Frustrating spins 1/2 and 1 on a pentagonal prism

Sites 1…5 have spin s = 1; sites 6…10 have spin s = 1/2. H = Σ J Sᵢ·Sⱼ over 15 bonds:
J = 1 on 1–6, 2–7, 3–8, 4–9, 5–10
J = −1 on 6–7, 6–10, 7–8, 8–9, 9–10
J = x on 1–2, 1–5, 2–3, 3–4, 4–5
As x rises from 0, bound the first point x* at which the ground state's total spin changes.

Bounds are rounded outwards (lower ones down, upper ones up), and the intercepts and slopes of the states' lines are rounded up. Percentages come from the printed bounds.

Write H = A + xB. For x ≤ 0, Lieb–Mattis applies to the sublattices {1…5} and {6…10}, of spins 5×1 = 5 and 5×1/2 = 5/2, so S = 5/2. Let E be the lowest energy with S = 5/2, and F that of the other 7 sectors. Certified diagonalization (<0.1 s) gives, at x = 0:
S | multiplets | energy ≥ | slope ⟨B⟩ ≤
1/2 | 250 | −5.285 | 1.369
3/2 | 378 | −5.347 | 2.085
5/2 | 352 | −5.465 | 3.696
7/2 | 235 | −4.298 | 4.261
9/2 | 115 | −3.037 | 4.648
11/2 | 40 | −1.684 | 4.890
The 2 sectors left out have energy ≥ −0.251.

Split B into solvable pieces, with S(…) summing spins:
  0.5 S₁·S(2,5) ≥ −0.5×1×(2 + 1) = −1.5; likewise S₂·S(1,3), S₃·S(2,4), S₄·S(3,5) and S₅·S(1,4)
Pairs in several pieces get their full J: 2×0.5 = 1 on 1–2 (and pairs equivalent by symmetry). So B ≥ −5×1.5 = −7.5. By Weyl, F ≥ −5.347 − 7.5x while E's state at x = 0 gives E ≤ −5.464 + 3.696x, so x* ≥ 0.117/11.196 ≥ 0.0104.

E and F are concave, so they lie above their chords and below their states' lines ⟨A⟩ + x⟨B⟩. The spin holds while one of E's lines is under F's chords, and has changed once one of F's lines is under E's chords. A coarse scan first finds the spin changed at x = 0.5, so start there.
x = 0.5: E ≥ −5.305 with line −3.175 − 4.256x, and F ≥ −6.671 (S = 1/2) with line −4.732 − 3.877x.
  −5.464 + 3.696x minus F's chord is −0.117 at 0 and 3.055 at 0.5, so x* ≥ 0.5×0.117/3.172 ≥ 0.018.
  −4.732 − 3.877x minus E's chord is 0.733 at 0 and −1.3655 at 0.5, so x* ≤ 0.5×0.733/2.0985 ≤ 0.18.
x = 0.1: E ≥ −5.115 with line −5.44 + 3.257x, and F ≥ −5.372 (S = 1/2) with line −5.108 − 2.629x.
  −5.464 + 3.696x minus F's chord is −0.117 at 0 and 0.2776 at 0.1, so x* ≥ 0.1×0.117/0.3946 ≥ 0.029.
  −5.108 − 2.629x minus E's chord is 0.357 at 0 and −0.2559 at 0.1, so x* ≤ 0.1×0.357/0.6129 ≤ 0.059.
x = 0.05: E ≥ −5.2841 with line −5.4594 + 3.5081x, and F ≥ −5.2584 (S = 3/2) with line −5.2587 + 0.008x.
  [0, 0.05] is safe: at worst, at 0.05, −5.283 < −5.259.
  −5.4594 + 3.5081x minus F's chord is −0.025595 at 0.05 and 0.26341 at 0.1, so x* ≥ 0.05 + 0.05×0.025595/0.289005 ≥ 0.0544.
  −5.108 − 2.629x minus E's chord is 0.04465 at 0.05 and −0.2559 at 0.1, so x* ≤ 0.05 + 0.05×0.04465/0.30055 ≤ 0.0575.
x = 0.059: E ≥ −5.2527 with line −5.4572 + 3.4685x, and F ≥ −5.2661 (S = 1/2) with line −5.1178 − 2.5124x.
  −5.4572 + 3.4685x minus F's chord is −0.025375 at 0.05 and 0.0135415 at 0.059, so x* ≥ 0.05 + 0.009×0.025375/0.0389165 ≥ 0.05586.
  −5.1178 − 2.5124x minus E's chord is 0.04068 at 0.05 and −0.0133316 at 0.059, so x* ≤ 0.05 + 0.009×0.04068/0.0540116 ≤ 0.05678.
x = 0.0563: E ≥ −5.262 with line −5.4579 + 3.4806x, and F ≥ −5.2593 (S = 1/2) with line −5.1182 − 2.5048x.
  [0.05, 0.0563] is safe: at worst, at 0.0563, −5.261 < −5.260.
  −5.4579 + 3.4806x minus F's chord is −0.00264222 at 0.0563 and 0.0135554 at 0.059, so x* ≥ 0.0563 + 0.0027×0.00264222/0.01619762 ≥ 0.05674.
  −5.1178 − 2.5124x minus E's chord is 0.00275188 at 0.0563 and −0.0133316 at 0.059, so x* ≤ 0.0563 + 0.0027×0.00275188/0.01608348 ≤ 0.05677.

So 0.05674 ≤ x* ≤ 0.05677. The width is 0.053% of the lower end, and Weyl's bound reached 18% of that end. To first order in x, S = 3/2 would cross at (−5.347 + 5.465)/(3.696 − 2.085) ≈ 0.0732. Classical spins start to cant near 0.0890. Further diagonalization finds a ground state with S = 1/2 at x = 0.0569, 0.5 and 1; S = 3/2 at x = 1.5; S = 5/2 at x = 2, 3, 5 and 10.